Closed walks for free fermions on an infinite decorated chain of three sites per cell

Each site has one fermion mode, and the number of particles is free. H is the sum of h over all shifts of the site numbers by multiples of 3. Enclose the ground-state energy per cell, e₀, for
  (a) h = (c₁†c₂ + c₁†c₃ + c₁†c₄ − c₂†c₄ + c₂†c₅ − c₃†c₄ + h.c.) + 2c₁†c₁ + 2c₂†c₂ + c₃†c₃
  (b) h = (−c₁†c₂ + c₁†c₃ + c₁†c₄ − c₂†c₄ − c₂†c₅ − c₃†c₄ + h.c.)
  (c) h = (−2c₁†c₂ − c₁†c₃ + c₁†c₄ − 2c₂†c₄ − c₂†c₅ − c₃†c₄ + h.c.)

Bounds, including intermediate ones, are rounded outwards (lower ones down, upper ones up). Percentages come from the rounded numbers as printed.

(a) Let T be the one-particle matrix, with traces per cell. Filling its negative levels gives e₀ = (tr T − S)/2, with S = tr |T|. S is bounded through the traces of powers of T, which are sums over closed walks. Here tr T = 5. Applied to each site's unit vector, T, T² and T³ give the nonzero amplitudes (with × marking repeats)
  site 1: {−1 ×2, 1 ×4, 2}, {−2 ×3, −1, 1 ×3, 2 ×5, 10}, {−12, −10, −7, −3, −2, −1, 1 ×5, 2, 3, 7, 10, 12, 14 ×2, 32}
  site 2: {−1, 1 ×3, 2}, {−2 ×2, −1 ×2, 1 ×2, 2 ×3, 3 ×2, 8}, {−12, −7, −3, −2 ×2, −1 ×2, 1 ×2, 3 ×3, 6, 7, 12, 15 ×2, 26}
  site 3: {−1, 1 ×2}, {−2, −1 ×5, 1, 2 ×2, 3}, {−10, −2 ×5, −1 ×5, 1, 2, 6, 7, 10}
Their squared norms add up to tr T² = 10 + 8 + 3 = 21, tr T⁴ = 136 + 106 + 27 = 269 and tr T⁶ = 2034 + 1596 + 315 = 3945. By Hölder's inequality, √((tr T²)³/tr T⁴) ≤ S ≤ √(n tr T²) for n sites. That is √(21³/269) ≤ S ≤ √(3·21), or 5.8674 ≤ S ≤ 7.9373.

By the rows' sums of absolute values, every level has a size x between 0 and 8. Sum over the levels a polynomial that is nonnegative there, and whose only odd power is x:
  (2x − 5)²(8 − x)(x + 13) = −4x⁴ + 491x² − 2205x + 2600, so S ≤ (−4·269 + 491·21 + 2600·3)/2205 = 3407/441 ≤ 7.7257
  (x² − 5x + 5)²(x² + 10x + 30) = x⁶ − 35x⁴ + 575x² − 1250x + 750, so S ≤ (3945 − 35·269 + 575·21 + 750·3)/1250 = 7.084
Finally, e₀ = (5 − S)/2.

Hence −1.042 ≤ e₀ ≤ −0.4337, a gap of 21% of the upper bound's depth below the spectrum's mean (at 5/2). A grid of wavevectors gives −0.898 (uncertified).

(b) Here tr T = 0. Applied to each site's unit vector, T, T² and T³ give the nonzero amplitudes
  site 1: {−1 ×3, 1 ×3}, {−1 ×2, 1 ×4, 6}, {−6 ×3, −2, −1 ×8, 1 ×4, 6, 9 ×2}
  site 2: {−1 ×4}, {−1, 1 ×5, 4}, {−6 ×2, −5 ×2, −2, −1 ×8}
  site 3: {−1, 1}, {−1 ×5, 1 ×3, 2}, {−6, −2, −1 ×4, 1 ×2, 2 ×2, 6}
So tr T² = 6 + 4 + 2 = 12, tr T⁴ = 42 + 22 + 12 = 76 and tr T⁶ = 322 + 134 + 90 = 546. By Hölder's inequality, √(12³/76) ≤ S ≤ √(3·12), or 4.7683 ≤ S ≤ 6.

Now x ≤ 6:
  (x − 2)²(6 − x)(x + 10) = −x⁴ + 72x² − 256x + 240, so S ≤ (−76 + 72·12 + 240·3)/256 = 377/64 ≤ 5.8907
  (x² − 4x + 3)²(x² + 8x + 19) = x⁶ − 23x⁴ + 235x² − 384x + 171, so S ≤ (546 − 23·76 + 235·12 + 171·3)/384 = 2131/384 ≤ 5.5495
Finally, e₀ = −S/2.

Hence −2.7748 ≤ e₀ ≤ −2.3841, a gap of 16% of the upper bound's depth below the spectrum's mean (at 0). A grid of wavevectors gives −2.600.

(c) Here tr T = 0. Applied to each site's unit vector, T, T² and T³ give the nonzero amplitudes
  site 1: {−2 ×2, −1 ×2, 1 ×2}, {−1 ×4, 1 ×2, 5 ×2, 12}, {−34 ×2, −17 ×2, −12 ×2, −6 ×2, −2 ×2, −1 ×2, 1 ×2, 6 ×2, 12, 15 ×2}
  site 2: {−2 ×2, −1 ×2}, {1 ×2, 2 ×2, 4 ×3, 10}, {−34 ×2, −12 ×2, −11 ×2, −8, −4 ×2, −2 ×2, −1 ×2}
  site 3: {−1 ×2}, {−1 ×4, 1 ×2, 2 ×3, 4}, {−17 ×2, −6 ×2, −1 ×2, 1 ×2, 2 ×3}
So tr T² = 12 + 10 + 2 = 24, tr T⁴ = 200 + 158 + 34 = 392 and tr T⁶ = 3928 + 2948 + 666 = 7542. By Hölder's inequality, √(24³/392) ≤ S ≤ √(3·24), or 5.9384 ≤ S ≤ 8.4853.

Now x ≤ 8:
  (2x − 5)²(8 − x)(x + 13) = −4x⁴ + 491x² − 2205x + 2600, so S ≤ (−4·392 + 491·24 + 2600·3)/2205 ≤ 8.1706
  (x² − 6x + 7)²(x² + 12x + 43) = x⁶ − 51x⁴ + 1191x² − 3024x + 2107, so S ≤ (7542 − 51·392 + 1191·24 + 2107·3)/3024 = 2495/336 ≤ 7.4256
  x(x − 4)²(8 − x)(x² + 16x + 72) = −x⁶ + 104x⁴ − 3712x² + 9216x, so S ≥ (7542 − 104·392 + 3712·24)/9216 ≥ 6.0614
Finally, e₀ = −S/2.

Hence −3.7128 ≤ e₀ ≤ −3.0307, a gap of 23% of the upper bound's depth below the spectrum's mean (at 0). A grid of wavevectors gives −3.377.